10 repelling beads joined by 15 springs into a prism over a 5-gon

Classical beads a to j move in a plane. Each of the springs ab, ae, ag, bc, bh, cd, ci, de, dj, ef, fg, fj, gh, hi, ij has the energy r²/2, and each of the 45 pairs of beads adds 1/r, r being their distance. Springs can cross. Enclose the lowest energy E₀.

Bounds are rounded outwards (lower ones down, upper ones up), the best c down, and energies in other dimensions up. Unless stated otherwise, gaps come from the printed bounds.

For any w > 0, 1/r ≥ m(w) − wr²/2 with m = (3/2)w^(1/3), and equality at w = 1/r³. Giving each pair a weight w leaves Σ m(w) plus a quadratic form in the positions, with the matrix Ω = L − L(w), where L is the springs' graph Laplacian and L(w) that of the weights. So Ω ⪰ 0 proves E₀ ≥ Σ m(w).

Equal weights. The degrees are 3, 3, 3, 3, 3, 3, 3, 3, 3, 3, and det(λ − L) = λ(λ − 2)(λ² − 5λ + 5)²(λ² − 9λ + 19)². Its lowest nonzero root, 1.38197, must cover the eigenvalue 10w of L(w), so w = 0.1381 (rounded down) and E₀ ≥ 34.89.

Paths. There are 15, 20, 10 pairs at graph distances D = 1, 2, 3. Try w = c/D³. By Cauchy–Schwarz a pair's r² is at most D times the sum of r² along a shortest path, so it loads each spring there by c/D², shared equally among such paths. The loads, divided by c, are
ab ae bc cd de fg fj gh hi ij: 1 + 3/4 + 2/9 = 1.9722
ag bh ci dj ef: 1 + 2/4 + 2/9 = 1.7222
Loads up to 1 keep Ω ⪰ 0, so c ≈ 0.5070. The unrounded c gives m ≈ 1.19611, 0.59806, 0.39870 and E₀ ≥ 33.88. Testing Ω directly allows c = 0.6454, for 36.72.

Free weights. E is convex in the Gram matrix of the beads, so its minimum in 9 dimensions is easy to find, and its unrounded distances give the best w, here rounded down.
pairs | D | r | w | m | r in 2D
ab ae bc cd de fg fj gh hi ij | 1 | 1.344 | 0.411 | 1.1152 | 1.18–1.64
ag bh ci dj ef | 1 | 1.228 | 0.54 | 1.2215 | 0.95–1.01
ac ad bd be ce fh fi gi gj hj | 2 | 2.175 | 0.0972 | 0.6897 | 2.21–2.94
af ah bg bi ch cj df di eg ej | 2 | 1.821 | 0.165 | 0.8227 | 0.97–2.37
ai aj bf bj cf cg dg dh eh ei | 3 | 2.498 | 0.0641 | 0.6003 | 1.29–3.16
Ω has the diagonal 0.985, 0.985, 0.985, 0.985, 0.985, 0.985, 0.985, 0.985, 0.985, 0.985, and exact elimination finds only the positive pivots 0.985, 0.633, 0.531, 0.524, 0.009, 0.707, 0.248, 0.009, 0.008. So E₀ ≥ 38.38. Weights of 14 digits (<0.01 s) give 38.40, and with the best of 150 descents in 2D,
38.40 ≤ E₀ ≤ 40.80.

Relative to the upper bound, the gap is 14% with equal weights, 17% with paths, 10% with the best c and 5.9% with free weights. The relaxed optimum spans 3 dimensions (numerically), with Σx² = 6.54, 6.54, 3.77 along its principal axes. The trial has Σx² = 9.30, 9.08. Of the gap, from unrounded values, 4.1% is the quadratic form Ω, and the tangents lose 95.9%, led by the rows of af (42.8%), ai (26.6%) and ag (12.2%). The best energies found in 1D (52.63) and in 3D (38.41) obey the same bound.